Gap at charge neutrality of a Dirac cone in a square superlattice with plane group p4

In the infinite plane, H = σ·p + U + mσz with p = −i∇ and

U = −0.3 C₂
m = 0.3 + 0.6 C₁
C₁ = cos x cos y
C₂ = cos(2x + y) + cos(x − 2y)

The coordinates are the phases of the reciprocal basis vectors b₁ and b₂, the second anticlockwise of the first, and energies are in units of ħ|b₁| times the cone's velocity. Reciprocal vectors G = (h, j) have integer entries, and |G|² = h² + j². Number the bands in order as …, −1, 1, …, continuing from the bare cones. Bound Δ = min E₁(k) − max E₋₁(k).

Bounds, including those on ‖W‖ and |k| below, are rounded outwards (lower ones down, upper ones up). Percentages and bounds on Δ come from the printed numbers.

Subdivision and term-by-term estimates bound the two entries of W = U + mσz: −0.53 ≤ 0.3 + 0.6 C₁ − 0.3 C₂ ≤ 1.5 and −1.5 ≤ −0.3 − 0.6 C₁ − 0.3 C₂ ≤ 0.53. So ‖W‖ ≤ 1.5.

H has no lowest level, so a truncated matrix A gives no bound by itself. In the window |E| < 0.68, and for |k| ≤ 0.708, an omitted wave keeps a margin d = |G| − 0.708 − 1.5 − 0.68. If every d is positive, the omitted block of H − E has an inverse between ±1/d, even while W is being switched on. So by the Schur complement, with N states kept, bands −1 and 1 lie between levels N/2 and N/2 + 1 of A − R and the same levels of A + R, where R = Σ W|p⟩⟨p|W/d over the omitted states. A bound counts only if it falls inside the window. Where a coarse search puts the edges:

states | least d | E₋₁ at Γ, in A | certified | E₁ at Γ, in A | certified
18 | (√4 − 0.708) − 2.18 ≈ −0.89 | −0.2750 | no bound | 0.2750 | no bound
42 | (√8 − 0.708) − 2.18 ≈ −0.06 | −0.2673 | no bound | 0.2673 | no bound
90 | (√16 − 0.708) − 2.18 ≈ 1.11 | −0.26711 | [−0.26742, −0.26680] | 0.26711 | [0.26680, 0.26742]
162 | (√26 − 0.708) − 2.18 ≈ 2.21 | −0.26707 | [−0.26707, −0.26706] | 0.26707 | [0.26706, 0.26707]

In A, E₋₁ is too low with 18, 42 or 90 states, and E₁ is too high with 18, 42 or 90 states. The lattice's symmetries, with the spin turned to match, leave 1/4 of the zone, a triangle with corners Γ = (0, 0), M = (1/2, 1/2) and M′ = (1/2, −1/2).

k | bare cones | E₋₁ | E₁
Γ | 0, 0 | [−0.268, −0.267] | [0.267, 0.268]
(1/2, 0) | −0.50, 0.50 | [−0.525, −0.524] | [0.524, 0.525]
M | −0.71, 0.71 | [−0.589, −0.588] | [0.588, 0.589]

A is affine in k. On a triangle, the top Ritz value of A + R in the centre's states up to band −1 is convex, and so greatest at a corner. Six triangles give E₋₁ ≤ −0.222:

corners | top Ritz value there
Γ, (1/4, 0), (1/4, −1/4) | −0.222, −0.336, −0.390
Γ, (1/4, 1/4), (1/4, 0) | −0.222, −0.390, −0.336
(1/4, −1/4), (1/2, 0), M′ | −0.406, −0.471, −0.553
(1/4, 0), (1/4, 1/4), (1/2, 0) | −0.344, −0.383, −0.508
(1/4, 0), (1/2, 0), (1/4, −1/4) | −0.344, −0.508, −0.383
(1/4, 1/4), M, (1/2, 0) | −0.406, −0.553, −0.471

For E₁, add to A − R a large multiple of the projector on the centre's states up to band −1. By its rank, the least eigenvalue is still at most the level that bounds E₁. That is concave, and so least at a corner. Six triangles give E₁ ≥ 0.222:

corners | least eigenvalue there
Γ, (1/4, 0), (1/4, −1/4) | 0.222, 0.336, 0.390
Γ, (1/4, 1/4), (1/4, 0) | 0.222, 0.390, 0.336
(1/4, −1/4), (1/2, 0), M′ | 0.406, 0.470, 0.553
(1/4, 0), (1/4, 1/4), (1/2, 0) | 0.344, 0.383, 0.508
(1/4, 0), (1/2, 0), (1/4, −1/4) | 0.344, 0.507, 0.383
(1/4, 1/4), M, (1/2, 0) | 0.406, 0.553, 0.471

Conversely, E₋₁ ≥ −0.26707 at Γ and E₁ ≤ 0.26707 there too, so Δ ≤ 0.53414. The slack is the distance to that, as a share of its size. Now bisect the worst cell repeatedly, each half keeping its parent's bound if that is better.

triangles | max E₋₁ ≤ | min E₁ ≥ | Δ ≥ | slack | time
6 + 6 | −0.222 | 0.222 | 0.444 | 17% | 0.5 s
24 + 24 | −0.26694 | 0.26694 | 0.53388 | 0.049% | 2.3 s

So 0.53388 ≤ Δ ≤ 0.53414. Discarding the cells whose bounds rule them out puts the maximum within 0.016 of Γ and the minimum within 0.016 of Γ, up to symmetry.